Which types of cubic operator raise the lower bound

Example 1: MgC⁻ at 2.25 Å (doublet), in 6-31G

MgC⁻, with its nuclei 2.25 Å apart along z. We keep 7 electrons in 16 localized ROHF/6-31G orbitals of the doublet, and freeze 12 core electrons. Filled in Hartree–Fock: 1 = s(Mg), 2 = σ(Mg–C), 3 = πx(Mg–C). Half filled: 4 = py(C). Empty: 5 = py(Mg), 6 = σ*(Mg–C), 7 = πx*(Mg–C), 8 = pz(C). Outer (empty, and beyond the valence shells): 9–12 = s, px, py, pz on Mg; 13–16 = s, px, py, pz on C.

H is the Hamiltonian in these orbitals, defined by its integrals rounded to doubles, and E₀ is its lowest doublet energy, in this finite basis and not the continuum. Energies are in millihartree, measured from the Hartree–Fock energy, rounded to −237.21605 hartree. Hartree–Fock means the solution that our iterations reach, which need not be the lowest. Bounds are proved, rounding errors included, and other numbers are only computed. The bounds are rounded outwards, and the windows between them come from the printed numbers, as do percentages. A solve can stop short of its optimum, usually by under 0.1 millihartree, so two solves of the same program can differ slightly.

A lower bound L comes from a semidefinite program that writes H − L as a sum of squares, plus terms that vanish at this electron number and spin. The P, Q and G conditions supply the squares O†O in which O is a sum of terms a_p a_q (P), of terms a†_p a†_q (Q), or of terms a†_p a_q and a constant (G). The T2′ condition supplies (C + u)†(C + u) + (C + v)(C + v)†, whose three-body parts cancel. Here C is a sum of cubic terms a†_p a_q a_r, and u and v are sums of single annihilators. We take the state with S_z = S, and use the terms of T2′ that change S_z by ½. The dual program minimizes the energy over one- and two-electron density matrices that give the vanishing terms a zero mean and no allowed square a negative one. No real state need have these relaxed density matrices. A square's mean is a quadratic form in its coefficients, so each condition says that this form's matrix has no negative eigenvalue. To write it, we normal-order the terms with respect to Hartree–Fock, and count distinct products of spin-orbital operators as orthonormal.

An upper bound comes from a trial state, for which we try two or more choices of orbitals and starting point, suggested by a rough solve with T2′, and keep the most promising. Apart from the bound, we compute the state's second-order perturbation correction, from a random sample of its terms if there are too many to sum.

A selected-CI trial state of about 190,000 determinants in localized orbitals gives E₀ ≤ −154.6, and second-order perturbation theory would lower its energy by less than 0.01. P, Q and G give E₀ ≥ −200.7, so the window between the bounds is 46.1 wide.

The whole T2′ matrix has rows for 16³ = 4096 index triples pqr. It gives E₀ ≥ −162.2, a window of 7.6. We now build it up by type, with u and v ranging over all orbitals. We sort the orbitals into classes: f = 1–3 (filled); h = 4 (half filled); e = 5–8 (empty valence); o = 9–16 (outer). A pattern such as o†fo stands for the terms a†_p a_q a_r with p in o, one of q and r in f and the other in o, and ∗ is any orbital. Each round tries adding each of several patterns, and keeps the one that gains most. We stop after 11 rounds, or sooner if we have 94% of the whole matrix's gain or fewer than three candidates.

Before trying a change, we find the lowest and the fifth-lowest eigenvalue of the enlarged T2′ matrix at the present relaxed density matrices, in thousandths. A negative eigenvalue is a violation, and any above −0.05 is shown as 0.

We consider the patterns with at most one ∗. A round's candidates are those that hold under 45% of all triples and would add something, counting as one any that would add the same triples. If that makes 20 or more, we cut them down to those that would add at least 10% to our triples, or at least 2% of all triples. If there are more than twelve candidates, we make a quick estimate of the lowest eigenvalue with each, and try the seven with the lowest estimates, and four others at random.

Round 1. We try 11 of the 66 candidates.
pattern | new triples | lowest eigenvalue | fifth
f†h∗ | 93 | −7.6 | 0
f†e∗ | 336 | −17.1 | −9.1
e†f∗ | 348 | −19.4 | −7.2
e†hh | 4 | 0 | 0
e†h∗ | 124 | −15.8 | 0
e†e∗ | 448 | −20.5 | −11.8
o†h∗ | 248 | −0.4 | 0
∗†ff | 144 | −14.5 | −1.0
∗†fe | 384 | −22.3 | −10.8
∗†he | 128 | −21.8 | 0
∗†ee | 256 | −19.0 | 0
Gains (here and below, from the unrounded bounds), largest first: ∗†fe 2.2, f†e∗ 1.1, e†f∗ 0.72, e†e∗ 0.66, ∗†ff 0.41, ∗†ee 0.30, f†h∗ 0.16, ∗†he 0.13, e†h∗ 0.12, e†hh 0.00, o†h∗ 0.00.
We add ∗†fe, which makes 384 triples and gives E₀ ≥ −198.5, a window of 43.9.

Round 2, with ∗†fe. We try 11 of the 44 candidates.
pattern | new triples | lowest eigenvalue | fifth
f†ee | 48 | −17.9 | −4.0
f†e∗ | 264 | −26.4 | −5.7
h†o∗ | 192 | −1.8 | −0.5
e†fo | 192 | −3.3 | −0.9
e†f∗ | 252 | −31.1 | −10.3
e†h∗ | 124 | −23.9 | −13.4
o†o∗ | 1536 | −5.2 | −2.0
∗†ff | 144 | −36.8 | −15.2
∗†fh | 96 | −21.1 | −11.4
∗†ho | 256 | −2.0 | −0.5
∗†ee | 256 | −37.8 | −11.8
Gains, largest first: ∗†ff 6.3, ∗†ee 3.7, e†f∗ 3.1, f†e∗ 2.5, o†o∗ 2.2, ∗†fh 2.1, e†h∗ 1.3, f†ee 0.97, e†fo 0.45, ∗†ho 0.29, h†o∗ 0.17.
We add ∗†ff, which makes 528 triples and gives E₀ ≥ −192.2, a window of 37.6.

Round 3, with ∗†fe and ∗†ff. We try 11 of the 38 candidates.
pattern | new triples | lowest eigenvalue | fifth
f†fo | 144 | −1.6 | −1.0
f†eo | 192 | −2.9 | −1.1
f†e∗ | 264 | −26.7 | −9.4
h†f∗ | 54 | −15.6 | −2.7
h†e∗ | 88 | −21.3 | −6.2
e†h∗ | 124 | −32.8 | −9.4
o†eo | 512 | −1.8 | −1.2
∗†fh | 96 | −25.4 | −13.7
∗†he | 128 | −20.4 | −9.2
∗†ee | 256 | −33.5 | −12.2
∗†oo | 1024 | −2.6 | −1.0
Gains, largest first: ∗†fh 5.4, ∗†ee 4.9, ∗†he 3.7, f†e∗ 3.3, e†h∗ 3.2, h†e∗ 1.9, h†f∗ 1.4, o†eo 1.2, ∗†oo 1.2, f†eo 0.73, f†fo 0.62.
We add ∗†fh, which makes 624 triples and gives E₀ ≥ −186.9, a window of 32.3.

Round 4, with ∗†fe, ∗†ff and ∗†fh. We try 11 of the 33 candidates.
pattern | new triples | lowest eigenvalue | fifth
f†h∗ | 75 | −6.9 | −2.6
f†e∗ | 264 | −26.5 | −8.2
h†e∗ | 88 | −15.9 | −5.0
e†h∗ | 100 | −28.3 | −6.5
e†ee | 64 | −9.3 | −4.9
e†e∗ | 352 | −32.1 | −9.4
o†ee | 128 | −2.8 | −2.1
∗†he | 128 | −36.8 | −10.1
∗†ho | 256 | −6.2 | −2.0
∗†ee | 256 | −24.6 | −11.7
∗†eo | 1024 | −5.9 | −3.0
Gains, largest first: ∗†he 6.2, e†e∗ 5.6, ∗†ee 5.6, f†e∗ 3.7, e†h∗ 3.1, ∗†eo 3.0, e†ee 1.8, o†ee 1.8, h†e∗ 1.6, ∗†ho 1.5, f†h∗ 1.0.
We add ∗†he, which makes 752 triples and gives E₀ ≥ −180.6, a window of 26.0.

Round 5, with ∗†fe, ∗†ff, ∗†fh and ∗†he. We try 11 of the 25 candidates.
pattern | new triples | lowest eigenvalue | fifth
f†e∗ | 240 | −21.9 | −6.0
f†o∗ | 576 | −7.1 | −1.9
e†eo | 256 | −2.8 | −1.1
e†e∗ | 320 | −8.6 | −4.7
e†o∗ | 768 | −6.5 | −2.3
o†ee | 128 | −4.8 | −1.7
o†e∗ | 640 | −5.6 | −2.6
∗†fo | 768 | −6.6 | −3.9
∗†ho | 256 | −3.9 | −1.7
∗†ee | 256 | −25.5 | −9.7
∗†eo | 1024 | −6.4 | −3.7
Gains, largest first: ∗†ee 6.2, ∗†fo 5.5, o†e∗ 3.8, ∗†eo 3.8, e†o∗ 3.6, f†e∗ 3.1, e†e∗ 3.0, f†o∗ 2.6, o†ee 2.2, ∗†ho 1.8, e†eo 1.1.
We add ∗†ee, which makes 1008 triples and gives E₀ ≥ −174.5, a window of 19.9.

Round 6, with ∗†fe, ∗†ff, ∗†fh, ∗†he and ∗†ee. We try 11 of the 19 candidates.
pattern | new triples | lowest eigenvalue | fifth
f†fo | 144 | −1.7 | −0.6
f†eo | 192 | −4.5 | −1.0
f†o∗ | 576 | −8.0 | −2.1
e†fo | 192 | −2.9 | −1.4
e†oo | 256 | −0.8 | −0.1
e†o∗ | 768 | −6.7 | −1.7
o†h∗ | 136 | −3.8 | −1.3
o†o∗ | 1536 | −5.8 | −4.4
∗†fo | 768 | −6.7 | −3.8
∗†ho | 256 | −3.7 | −1.6
∗†eo | 1024 | −8.5 | −2.8
Gains, largest first: o†o∗ 6.6, ∗†fo 5.5, ∗†eo 4.6, e†o∗ 3.5, f†o∗ 3.2, ∗†ho 1.9, e†fo 1.8, o†h∗ 1.8, f†eo 1.6, f†fo 0.95, e†oo 0.32.
We add o†o∗, which makes 2544 triples and gives E₀ ≥ −167.8, a window of 13.2.

Round 7, with ∗†fe, ∗†ff, ∗†fh, ∗†he, ∗†ee and o†o∗. We try 11 of the 13 candidates.
pattern | new triples | lowest eigenvalue | fifth
f†eo | 192 | −2.0 | −0.5
f†o∗ | 576 | −3.2 | −1.0
h†o∗ | 192 | −0.6 | −0.3
e†fo | 192 | −1.1 | −0.6
e†eo | 256 | −1.3 | −0.3
e†oo | 256 | −0.1 | 0
e†o∗ | 768 | −2.5 | −0.8
∗†fo | 384 | −1.9 | −1.0
∗†ho | 128 | −0.5 | −0.3
∗†eo | 512 | −3.4 | −0.7
∗†oo | 512 | −0.4 | −0.2
Gains, largest first: e†o∗ 2.0, f†o∗ 1.9, ∗†fo 1.9, ∗†eo 1.9, e†fo 1.1, f†eo 1.0, e†eo 0.76, h†o∗ 0.57, ∗†ho 0.39, ∗†oo 0.29, e†oo 0.11.
We add e†o∗, which makes 3312 triples and gives E₀ ≥ −165.9, a window of 11.3.

Round 8, with ∗†fe, ∗†ff, ∗†fh, ∗†he, ∗†ee, o†o∗ and e†o∗.
pattern | new triples | lowest eigenvalue | fifth
f†fo | 144 | −0.5 | −0.3
f†eo | 192 | −0.9 | −0.3
f†oo | 192 | −0.3 | −0.1
f†o∗ | 576 | −1.8 | −0.8
h†o∗ | 192 | −0.6 | −0.3
∗†fo | 192 | −0.6 | −0.3
∗†eo | 256 | −1.4 | −0.4
∗†oo | 256 | −0.3 | −0.2
Gains, largest first: f†o∗ 1.6, ∗†eo 0.98, ∗†fo 0.76, f†eo 0.70, h†o∗ 0.58, f†fo 0.55, ∗†oo 0.20, f†oo 0.13.
We add f†o∗, which makes 3888 triples and gives E₀ ≥ −164.2, a window of 9.6.

So 95% of the triples gain 36.5 of the possible 38.5, or 95%.

Example 2: AlC at 2.80 Å (quartet), in 6-31G

The definitions and methods carry over from above, with every symbol now referring to this example.

AlC, with its nuclei 2.80 Å apart along z. We keep 7 electrons in 16 localized ROHF/6-31G orbitals of the quartet, and freeze 12 core electrons. Filled in Hartree–Fock: 1 = s(Al), 2 = s(C). Half filled: 3 = σ(Al–C), 4 = px(C), 5 = py(C). Empty: 6 = px(Al), 7 = py(Al), 8 = σ*(Al–C). Outer (empty, and beyond the valence shells): 9–12 = s, px, py, pz on Al; 13–16 = s, px, py, pz on C.

H is the Hamiltonian in these orbitals, defined by its integrals rounded to doubles, and E₀ is its lowest quartet energy, in this finite basis and not the continuum. Energies are in millihartree, measured from the Hartree–Fock energy, rounded to −279.56461 hartree.

A selected-CI trial state of about 96,000 determinants in localized orbitals gives E₀ ≤ −92.6, and second-order perturbation theory would lower its energy by less than 0.01. P, Q and G give E₀ ≥ −112.1, so the window between the bounds is 19.5 wide.

The whole T2′ matrix has rows for 16³ = 4096 index triples pqr. It gives E₀ ≥ −94.3, a window of 1.7. We now build it up by type, with u and v ranging over all orbitals. We sort the orbitals into classes: f = 1, 2 (filled); h = 3–5 (half filled); e = 6–16 (empty). A pattern such as e†fe stands for the terms a†_p a_q a_r with p in e, one of q and r in f and the other in e. Each round tries adding each of several patterns, and keeps the one that gains most per new triple.

We consider the patterns with a class for every index. If there are more than twelve candidates, we make a quick estimate of the lowest eigenvalue with each, and try the seven with the lowest ratio of that to (new triples)^0.6, and four others at random.

Round 1. We try 11 of the 18 candidates.
pattern | new triples | lowest eigenvalue | fifth
f†ff | 8 | 0 | 0
f†fh | 24 | 0 | 0
f†fe | 88 | 0 | 0
f†hh | 18 | 0 | 0
f†ee | 242 | 0 | 0
h†fe | 132 | 0 | 0
h†ee | 363 | 0 | 0
e†fh | 132 | 0 | 0
e†fe | 484 | 0 | 0
e†he | 726 | −0.4 | −0.2
e†ee | 1331 | −2.4 | −0.2
Gains (here and below, from the unrounded bounds), largest first: e†ee 0.09, e†he 0.02, f†ff 0.01, f†fh 0.01, f†fe 0.01, f†hh 0.01, f†ee 0.01, h†fe 0.01, h†ee 0.01, e†fh 0.01, e†fe 0.01.
We add f†ff, which makes 8 triples and gives E₀ ≥ −112.0, a window of 19.4.

Round 2, with f†ff. We try 11 of the 17 candidates.
pattern | new triples | lowest eigenvalue | fifth
f†fh | 24 | 0 | 0
f†fe | 88 | −0.1 | 0
f†hh | 18 | 0 | 0
f†ee | 242 | −10.1 | 0
h†ff | 12 | 0 | 0
h†he | 198 | 0 | 0
e†ff | 44 | 0 | 0
e†fh | 132 | 0 | 0
e†fe | 484 | −0.4 | 0
e†he | 726 | −0.5 | −0.3
e†ee | 1331 | −2.4 | −0.2
Gains, largest first: f†ee 0.20, e†ee 0.07, f†fh 0.00, f†fe 0.00, f†hh 0.00, h†ff 0.00, h†he 0.00, e†ff 0.00, e†fh 0.00, e†fe 0.00, e†he 0.00.
We add f†ee, which makes 250 triples and gives E₀ ≥ −111.8, a window of 19.2.

Round 3, with f†ff and f†ee. We try 11 of the 16 candidates.
pattern | new triples | lowest eigenvalue | fifth
f†fh | 24 | −3.7 | 0
f†fe | 88 | −4.4 | 0
f†hh | 18 | −2.6 | 0
f†he | 132 | −10.3 | 0
h†ff | 12 | −0.8 | 0
h†fh | 36 | −6.4 | 0
h†fe | 132 | −2.5 | 0
h†he | 198 | −3.5 | 0
e†ff | 44 | −0.4 | 0
e†fe | 484 | −6.1 | −0.2
e†he | 726 | −3.6 | −0.4
Gains, largest first: f†he 0.80, e†fe 0.52, h†fh 0.29, e†he 0.21, f†fe 0.14, h†he 0.14, f†fh 0.13, f†hh 0.11, h†fe 0.09, h†ff 0.03, e†ff 0.02.
We add h†fh, which makes 286 triples and gives E₀ ≥ −111.6, a window of 19.0.

Round 4, with f†ff, f†ee and h†fh. We try 11 of the 15 candidates.
pattern | new triples | lowest eigenvalue | fifth
f†fh | 24 | −4.3 | −0.8
f†fe | 88 | −4.0 | 0
f†hh | 18 | −2.9 | 0
f†he | 132 | −11.8 | −0.3
h†fe | 132 | −3.3 | 0
h†hh | 27 | −1.3 | 0
h†he | 198 | −3.2 | 0
h†ee | 363 | −2.9 | 0
e†fh | 132 | −5.3 | 0
e†fe | 484 | −3.6 | −0.9
e†hh | 99 | −1.2 | 0
Gains, largest first: f†he 1.1, e†fe 0.37, e†fh 0.36, h†ee 0.22, f†fe 0.21, f†fh 0.20, h†he 0.20, f†hh 0.15, h†fe 0.14, e†hh 0.05, h†hh 0.04.
We add f†fh, which makes 310 triples and gives E₀ ≥ −111.4, a window of 18.8.

Round 5, with f†ff, f†ee, h†fh and f†fh. We try 11 of the 14 candidates.
pattern | new triples | lowest eigenvalue | fifth
f†fe | 88 | −6.3 | −1.5
f†hh | 18 | −4.2 | −1.4
f†he | 132 | −11.3 | −3.6
h†ff | 12 | −0.8 | −0.3
h†fe | 132 | −4.3 | −0.8
h†hh | 27 | −2.0 | 0
h†he | 198 | −4.2 | −0.5
h†ee | 363 | −3.9 | −0.2
e†fh | 132 | −5.8 | −1.3
e†fe | 484 | −4.0 | −2.0
e†ee | 1331 | −2.5 | −0.8
Gains, largest first: f†he 1.4, e†fe 0.51, e†fh 0.46, f†fe 0.31, h†he 0.30, h†ee 0.28, e†ee 0.28, f†hh 0.26, h†fe 0.26, h†ff 0.04, h†hh 0.04.
We add f†hh, which makes 328 triples and gives E₀ ≥ −111.1, a window of 18.5.

Round 6, with f†ff, f†ee, h†fh, f†fh and f†hh. We try 11 of the 13 candidates.
pattern | new triples | lowest eigenvalue | fifth
f†fe | 88 | −5.4 | −0.8
f†he | 132 | −10.9 | −4.9
h†ff | 12 | −0.7 | −0.1
h†fe | 132 | −4.0 | −0.4
h†hh | 27 | −1.7 | −0.1
h†he | 198 | −4.5 | −0.8
e†ff | 44 | −0.9 | −0.2
e†fh | 132 | −5.8 | −1.4
e†fe | 484 | −4.8 | −2.1
e†hh | 99 | −1.4 | −0.6
e†he | 726 | −5.5 | −1.4
Gains, largest first: f†he 1.5, e†he 0.90, e†fe 0.75, e†fh 0.52, h†fe 0.35, h†he 0.33, f†fe 0.29, e†hh 0.12, h†hh 0.06, h†ff 0.04, e†ff 0.04.
We add f†he, which makes 460 triples and gives E₀ ≥ −109.6, a window of 17.0.

Round 7, with f†ff, f†ee, h†fh, f†fh, f†hh and f†he.
pattern | new triples | lowest eigenvalue | fifth
f†fe | 88 | −8.2 | −3.9
h†ff | 12 | −0.5 | −0.1
h†fe | 132 | −5.3 | −0.7
h†hh | 27 | −4.2 | −0.5
h†he | 198 | −5.7 | −1.9
h†ee | 363 | −4.4 | −1.9
e†ff | 44 | −1.2 | −0.2
e†fh | 132 | −4.8 | −1.4
e†fe | 484 | −5.7 | −2.8
e†hh | 99 | −3.1 | −1.1
e†he | 726 | −6.6 | −2.7
e†ee | 1331 | −3.2 | −0.9
Gains, largest first: e†he 1.8, e†fe 1.5, h†ee 0.96, h†fe 0.84, e†ee 0.62, f†fe 0.54, e†fh 0.52, h†he 0.49, e†hh 0.28, h†hh 0.21, e†ff 0.10, h†ff 0.07.
We add h†hh, which makes 487 triples and gives E₀ ≥ −109.4, a window of 16.8.

Round 8, with f†ff, f†ee, h†fh, f†fh, f†hh, f†he and h†hh.
pattern | new triples | lowest eigenvalue | fifth
f†fe | 88 | −8.0 | −3.6
h†ff | 12 | −2.1 | −0.1
h†fe | 132 | −5.1 | −1.4
h†he | 198 | −5.7 | −2.2
h†ee | 363 | −5.8 | −2.9
e†ff | 44 | −2.8 | −0.3
e†fh | 132 | −4.7 | −1.4
e†fe | 484 | −5.8 | −3.3
e†hh | 99 | −3.9 | −2.4
e†he | 726 | −5.3 | −2.8
e†ee | 1331 | −5.8 | −1.3
Gains, largest first: e†he 1.8, e†fe 1.7, h†ee 1.1, h†fe 0.88, e†ee 0.82, f†fe 0.67, e†fh 0.61, h†he 0.54, e†hh 0.40, e†ff 0.19, h†ff 0.09.
We add f†fe, which makes 575 triples and gives E₀ ≥ −108.7, a window of 16.1.

Round 9, with f†ff, f†ee, h†fh, f†fh, f†hh, f†he, h†hh and f†fe.
pattern | new triples | lowest eigenvalue | fifth
h†ff | 12 | −1.1 | −0.4
h†fe | 132 | −3.9 | −1.0
h†he | 198 | −3.8 | −1.9
h†ee | 363 | −4.9 | −3.0
e†ff | 44 | −2.0 | −0.3
e†fh | 132 | −3.9 | −1.6
e†fe | 484 | −6.2 | −2.4
e†hh | 99 | −3.3 | −1.7
e†he | 726 | −4.9 | −2.5
e†ee | 1331 | −4.1 | −2.0
Gains, largest first: e†fe 2.0, e†he 2.0, e†ee 1.3, h†ee 1.2, h†fe 0.91, e†fh 0.67, h†he 0.59, e†hh 0.49, e†ff 0.22, h†ff 0.16.
We add h†ff, which makes 587 triples and gives E₀ ≥ −108.5, a window of 15.9.

Round 10, with f†ff, f†ee, h†fh, f†fh, f†hh, f†he, h†hh, f†fe and h†ff.
pattern | new triples | lowest eigenvalue | fifth
h†fe | 132 | −3.9 | −1.0
h†he | 198 | −3.6 | −2.3
h†ee | 363 | −4.8 | −2.9
e†ff | 44 | −2.7 | −0.4
e†fh | 132 | −3.8 | −1.5
e†fe | 484 | −6.4 | −2.8
e†hh | 99 | −3.1 | −1.5
e†he | 726 | −4.9 | −2.4
e†ee | 1331 | −4.3 | −1.8
Gains, largest first: e†fe 2.1, e†he 2.0, e†ee 1.4, h†ee 1.2, h†fe 0.90, e†fh 0.72, h†he 0.62, e†hh 0.57, e†ff 0.30.
We add h†fe, which makes 719 triples and gives E₀ ≥ −107.6, a window of 15.0.

Round 11, with f†ff, f†ee, h†fh, f†fh, f†hh, f†he, h†hh, f†fe, h†ff and h†fe.
pattern | new triples | lowest eigenvalue | fifth
h†he | 198 | −4.5 | −2.4
h†ee | 363 | −4.7 | −2.2
e†ff | 44 | −2.6 | −0.4
e†fh | 132 | −2.4 | −1.5
e†fe | 484 | −6.2 | −2.3
e†hh | 99 | −3.0 | −1.3
e†he | 726 | −4.3 | −2.3
e†ee | 1331 | −4.7 | −2.5
Gains, largest first: e†fe 2.1, e†he 2.0, e†ee 1.6, h†ee 0.96, h†he 0.78, e†fh 0.70, e†hh 0.50, e†ff 0.34.
We add e†ff, which makes 763 triples and gives E₀ ≥ −107.3, a window of 14.7.

So 19% of the triples gain 4.8 of the possible 17.8, or 27%.